An electron in a disc with a magnetic field, a flux line and a Neumann wall: local-energy bounds

In effective atomic units, H = ½(−i∇ + A)² acts in the 2D continuum region r < 3, with ∂ψ/∂r = 0 at r = 3. The vector potential A_φ = 0.25r + (1/3)/r describes a uniform field B = 0.5 and a line of 1/3 flux quanta at the centre. States go as e^(imφ). The wave function is regular at r = 0. Bound E, the lowest level with m = −2, from both sides. Levels are counted within that sector.

Bounds, including intermediate ones, are rounded outwards (lower ones down, upper ones up). Gaps and shortfalls come from the printed numbers.

Here ½(m/r + A_φ)² = (25/18)/r² − 5/12 + 0.03125r², so the kinetic energy has angular momentum 5/3. Since −5/12 + 0.03125r² ≥ −5/12, and the lowest level without it is at least 0.3932, E ≥ −0.02347.

Put r = 3x and write the radial function as r^(5/3) f(x). On 0 < x < 1,
  Hf = [−48x f″ − 208f′ − (360x − 243x³)f]/(864x).
The boundary condition is f′(1) = −(5/3)f(1). If f > 0 inside, E lies between the extremes of the local energy e = Hf/f (Barta). For e to stay finite, f needs f′(0) = 0.

For f = a₀ + a₁x + a₂x² that means a₁ = 0 and 5a₀ + 8a₁ + 11a₂ = 0, so f = 11 − 5x². Then e = (−1400 + 4473x² − 1215x⁴)/(9504 − 4320x²), which is least at x = 0 and greatest at x = 1, so −0.148 ≤ E ≤ 929/2592.

Degree 3 allows:
  f = 7 − 7x² + 3x³,
  f′ = −14x + 9x²,
  f″ = −14 + 18x,
  864x·Hf = 1064x − 2736x² + 4221x³ − 1080x⁴ − 1701x⁵ + 729x⁶,
  e = (1064 − 2736x + 4221x² − 1080x³ − 1701x⁴ + 729x⁵)/(6048 − 6048x² + 2592x³).
Expand both polynomials in x^j(1 − x)^(5 − j):
j | numerator | denominator | ratio
0 | 1064 | 6048 | 0.176
1 | 2584 | 30240 | 0.085
2 | 3917 | 54432 | 0.072
3 | 5807 | 44928 | 0.129
4 | 3178 | 17280 | 0.184
5 | 497 | 2592 | 0.192
The denominators are positive, so f has no other zero and e is a weighted mean of the ratios. Rows 2 and 5, rounded outwards, prove 0.071 ≤ E ≤ 0.192. Subdivision sharpens that to 0.102 ≤ E ≤ 0.192, with e least near x = 0.37.

Degree 8 does better:
  f = 351 − 341x² + x³ + 174x⁴ + 24x⁵ − 110x⁶ + 48x⁷ − 6x⁸,
  f′ = −682x + 3x² + 696x³ + 120x⁴ − 660x⁵ + 336x⁶ − 48x⁷,
  f″ = −682 + 6x + 2088x² + 480x³ − 3300x⁴ + 2016x⁵ − 336x⁶,
  864x·Hf = 48232x − 912x² − 36939x³ − 48360x⁴ + 150177x⁵ − 175053x⁶ + 107994x⁷ − 11448x⁸ − 24570x⁹ + 11664x¹⁰ − 1458x¹¹,
  e = (48232 − 912x − 36939x² − 48360x³ + 150177x⁴ − 175053x⁵ + 107994x⁶ − 11448x⁷ − 24570x⁸ + 11664x⁹ − 1458x¹⁰)/(303264 − 294624x² + 864x³ + 150336x⁴ + 20736x⁵ − 95040x⁶ + 41472x⁷ − 5184x⁸).
Expand both polynomials in x^j(1 − x)^(10 − j):
j | numerator | denominator | ratio
0 | 48232 | 303264 | 0.159043
1 | 481408 | 3032640 | 0.158742
2 | 2125293 | 13352256 | 0.159171
3 | 5411136 | 34035552 | 0.158985
4 | 8829477 | 55592352 | 0.158825
5 | 9681417 | 60864480 | 0.159065
6 | 7220862 | 45355680 | 0.159205
7 | 3623586 | 22798368 | 0.158941
8 | 1178931 | 7426944 | 0.158737
9 | 226033 | 1421280 | 0.159035
10 | 19327 | 121824 | 0.158647
Rows 10 and 6, rounded outwards, prove 0.158646 ≤ E ≤ 0.159206. Subdivision sharpens that to 0.158646 ≤ E ≤ 0.159043, with e least at x = 1.

The next level in the sector is Δ ≈ 1.71 higher. Polynomials fitted to flatten e about a numerical solution's energy, checked exactly, give:
degree | lower | upper | gap/Δ | seconds
4 | 0.131 | 0.184 | 0.031 | 0.007
6 | 0.1581 | 0.1597 | 9.4e-4 | 0.01
8 | 0.158877 | 0.158911 | 2.0e-5 | 0.02
10 | 0.15889392 | 0.15889441 | 2.9e-7 | 0.02

At E ≈ 0.1589 the eigenfunction's series begins 1 − 0.971x² + 0.516x⁴, and f/351 begins 1 − 0.972x² + 0.00285x³ + 0.496x⁴ + 0.0684x⁵. The printed f of degree 8 has ⟨r⟩ ≈ 2.352, against 2.352 for the eigenfunction (both uncertified). Its bounds are 2.3e-4 Δ apart, while its mean energy is only 2.0e-9 Δ above E (from unrounded values). The comparison bound falls short of the best upper bound by 0.11 Δ (potential's minimum).

Local-energy bounds on the same level with ∂ψ/∂r = −σψ at r = 3:
σ | lower | upper
0 | 0.1588 | 0.1589
0.3 | 0.2929 | 0.2930
3 | 0.7130 | 0.7131
∞ (ψ = 0) | 0.9231 | 0.9232